Resonant atoms and molecules on the chain at filling 1

Each site of the infinite chain holds any number of atoms a and molecules b, with n = n_a + 2n_b. A site has 2 neighbours.
H = −Σ_⟨ij⟩ K_ij + Σ u_i, with K_ij = a_i†a_j + ½b_i†b_j + h.c. and u = 3n(n − 1) − 3n_b − (3/2)(b†a² + h.c.).
Bound e, the lowest energy per site at mean density ⟨n⟩ = 1.

Bounds and percentage ranges are rounded outwards (lower ends down, upper ends up). Gaps and other percentages come from the printed numbers.

Anderson's bound writes H as a sum of overlapping cluster Hamiltonians h, each at least its lowest level. Single bonds need no chemical potential here. Each h conserves N = Σ n, so small N can be diagonalized (levels at or near the minimum are rounded down, to certified floors). For the tail of large N, h is bounded by a sum of one-site floors, since ±K_ij ≤ n_i + n_j, and b†a² + h.c. ≤ 4n_b + ¼n_a(n_a − 1) gives u ≥ −(57/8)n + (21/8)n².
A bond has h = −K₁₂ + ½(u₁ + u₂). On |b, 0⟩, |a, a⟩, |a², 0⟩ (symmetrized) it is [1, 0, −¾√2; 0, 0, −2; −¾√2, −2, 3]. For N = 0…6 the lowest levels are 0, −1, −1.116, −0.235, 1.42, 5.277, 10.364. For whole n the floor is 1.3125n² − 4.5625n ≥ 5n − 17.25 on each end, so h ≥ 5N − 34.5, which is at least 0.5 from N = 7 on. So e ≥ −1.116 ≥ −1.116.

For the star of bonds around a site, let h be 0.58u − 0.36n at the centre, plus the mean of 0.42u + 0.06n − K over its 2 neighbours. For N = 0…6 the lowest levels are 0, −0.899, −1.232, −1.2418, −0.867, −0.204, 0.843, and none is below 2.722 from there to N = 10. For whole n the floor is 1.5225n² − 5.4925n ≥ 3n − 11.775 on the centre and 0.55125n² − 1.96625n ≥ 3n − 11.05 on each of 2 tips, so h ≥ 3N − 33.875, which is at least −0.875 from N = 11 on. The stars add up to H with u replaced by u − 0.3n, so e ≥ 0.3 − 1.2418 ≥ −0.942.

Trial states bound e from above. The best Gutzwiller product of one-site states that was found has probabilities P(0), P(1), … ≈ 0.193, 0.621, 0.179, 0.007, <0.001, … with |⟨a⟩| = 0.80 and |⟨b⟩| = 0.14. From its unrounded amplitudes, on-site energy 0.6625 and hopping −1.2854 give e ≤ −0.622. Products of clusters of 2 sites, holding 1/2 of the bonds, give −0.681. Matrix-product states of bond dimension 2, 4, 8 and 12 give −0.751, −0.784, −0.788 and −0.788.

In the table, a cluster's bonds first have equal weights within a class, each with its share of its ends. Then each u, n and bond gets its own weight. The chemical potential is optimized for every entry. Sectors up to the listed N are certified one by one, on symmetric states, which hold the lowest level by Perron–Frobenius. Gaps from the reweighted bounds to −0.788 are relative to T = 1.37, the size of the hopping energy in the matrix-product state.
clusters | sites | N ≤ | states in the largest sector | e ≥ (equal) | e ≥ (reweighted) | gap | seconds
bonds | 2 | 18 | 195 | −1.116 | −1.116 | 24% | 0.2
stars | 3 | 11 | 458 | −0.946 | −0.942 | 11% | 0.4
4 consecutive sites | 4 | 18 | 26776 | −0.893 | −0.877 | 6.5% | 7

Once averaged over the lattice's symmetries, a state has the same ⟨n⟩, ⟨u⟩ and ⟨K⟩ throughout each class, and reweighting exploits that. The optimum of the equally weighted 4 consecutive sites has these uncertified averages:
part | averages | its best share of the class's u or K
α: 2 sites of degree 1 | ⟨n⟩ = 1.00, ⟨u⟩ = 0.505 | 0.19
β: 2 sites of degree 2 | ⟨n⟩ = 1.00, ⟨u⟩ = 0.584 | 0.81
2 bonds α–β | ⟨K⟩ = 1.50 | 0.50
1 bond β–β | ⟨K⟩ = 1.36 | 0.50
After reweighting, ⟨u⟩ = 0.566 on sites and ⟨K⟩ = 1.44 on bonds. Leaving the weights of n, of u or of the bonds unoptimized gives −0.879, −0.889 or −0.891. With all weights free, also making equivalent sites agree on every P(n) up to n = 4 gives −0.870. At the reweighted optimum (−0.877) the 4-site cluster has N = 4, and P(n) ≈ 0.164, 0.675, 0.157, 0.004, <0.001, … on a site of degree 2, against 0.163, 0.678, 0.155, 0.004, <0.001, … in the matrix-product state. Thus −0.870 ≤ e ≤ −0.788, and the Gutzwiller bound is too high by 12% to 19% of T.

With the hopping scaled by s, using reweighted stars:
s | e ≥ | Gutzwiller e ≤
1/4 | −0.075 | 0.000
1/2 | −0.285 | −0.092
3/4 | −0.587 | −0.325
5/4 | −1.331 | −0.963
3/2 | −1.744 | −1.335
2 | −2.615 | −2.142
As e is concave in s, the true hopping energy at s = 1 is at least (−2.615 + 0.788)/1 = −1.827 and at most (−0.788 + 0.285)/0.5 = −1.006.